Two-mode Rabi model: fifth level of a sector

A doublet (σz = ±1, σ₊ = σ₋† = |↑⟩⟨↓|) couples to untruncated oscillators a and b. In units of a's quantum,
H = a†a + b†b + 0.5σz + 0.25(ab + a†b†)(σ₊ + σ₋).
Enclose the fifth-lowest eigenvalue E among the states that H connects to |0,0,↑⟩ (no quanta in a, none in b).

Bounds are rounded outwards (lower ones down, upper ones up). Gaps come from the printed numbers.

abσ₋ annihilates |0,0,↑⟩, and a†b†σ₋ and a†b†σ₊ alternately generate |0,0,↑⟩, |1,1,↓⟩, |2,2,↑⟩, |3,3,↓⟩, |4,4,↑⟩, …. In this chain d(n) = ⟨n|H|n⟩ and β(n) = ⟨n−1|H|n⟩², counting sites from 0.
|2j,2j,↑⟩: d(2j) = 2j + 2j + 0.5 = 4j + 0.5, β(2j) = 0.0625(2j)².
|2j+1,2j+1,↓⟩: d(2j+1) = (2j+1) + (2j+1) − 0.5 = 4j + 1.5, β(2j+1) = 0.0625(2j+1)².
Thus d = 0.5, 1.5, 4.5, 5.5, 8.5, 9.5, 12.5, 13.5, … and β = 0, 0.0625, 0.25, 0.5625, 1, 1.5625, 2.25, 3.0625, ….

For any weight q > 0, a link can lower the energy by at most qψ(n)² + (β/q)ψ(n−1)², by a completed square. So H ≥ diag R, with R(n) = d(n) − q(n) − β(n+1)/q(n+1) and q(0) = 0. For the tail, q(2j) = 0.625(2j) and q(2j+1) = 0.625(2j+1) give
R(2j) = 4j + 0.5 − 0.625(2j) − 0.1(2j+1) = 2.55j + 0.4,
R(2j+1) = 4j + 1.5 − 0.625(2j+1) − 0.1(2j+2) = 2.55j + 0.675.
Beyond site 9, R(n) ≥ R(10) = 13.15 ≥ x = 7.725, so there the pivots of H − x, eliminated inwards by p(n) = d(n) − x − β(n+1)/p(n+1), are at least q(n). From q(10) = 6.25, rounding down:
p(9): 9.775 − 6.25/6.25 → 8.775
p(8): 8.775 − 5.0625/8.775 → 8.198
p(7): 5.775 − 4/8.198 → 5.287
p(6): 4.775 − 3.0625/5.287 → 4.195
p(5): 1.775 − 2.25/4.195 → 1.238
p(4): 0.775 − 1.5625/1.238 → −0.488
p(3): −2.225 + 1/0.488 → −0.176
p(2): −3.225 + 0.5625/0.176 → −0.029
p(1): −6.225 + 0.25/0.029 → 2.395
p(0): −7.225 − 0.0625/2.395 → −7.252
With four negative pivots, Sylvester's law of inertia allows at most four levels below x, so E ≥ 7.725.

Cutting the chain after site 9 can only raise each level (Ritz). At x = 7.727, rounding up:
p(9): 9.773 → 9.773
p(8): 8.773 − 5.0625/9.773 → 8.255
p(7): 5.773 − 4/8.255 → 5.289
p(6): 4.773 − 3.0625/5.289 → 4.194
p(5): 1.773 − 2.25/4.194 → 1.237
p(4): 0.773 − 1.5625/1.237 → −0.49
p(3): −2.227 + 1/0.49 → −0.186
p(2): −3.227 + 0.5625/0.186 → −0.202
p(1): −6.227 + 0.25/0.202 → −4.989
p(0): −7.227 + 0.0625/4.989 → −7.214
Five are negative, so E < 7.727.

Likewise, with more digits and enough sites to converge, for levels 1 to 6:
level | uncoupled | lower | upper
1 | 0.5 | 0.4374 | 0.4375
2 | 1.5 | 1.4770 | 1.4771
3 | 4.5 | 4.1068 | 4.1069
4 | 5.5 | 5.6205 | 5.6206
5 | 8.5 | 7.7257 | 7.7258
6 | 9.5 | 9.7553 | 9.7554
Levels 1 and 2 stay at least 1.03 apart.

Levels 4 to 6 have the mean spacing D ≈ 2.07. Each row is a separate certificate, whose pivots keep more digits than the worked ones.
last site kept | lower (pivots) | upper (chain cut there) | gap/D | time
4 | 5.77 (tail) | 8.82 | 1.5 | 3 ms
5 | 7.69 | 7.94 | 0.12 | 4 ms
6 | 7.719 | 7.754 | 0.017 | 4 ms
8 | 7.72563 | 7.72595 | 1.5e-4 | 3 ms
9 | 7.725758 | 7.725780 | 1.1e-5 | 4 ms
11 | 7.725769225 | 7.725769272 | 2.3e-8 | 3 ms
(tail): set by the least R further out.

The uncertified eigenvector's largest weights are 42% on |5,5,↓⟩, 41% on |4,4,↑⟩ and 10% on |3,3,↓⟩, with ⟨a†a⟩ ≈ 4.44, ⟨b†b⟩ ≈ 4.44 and ⟨σz⟩ ≈ −0.053.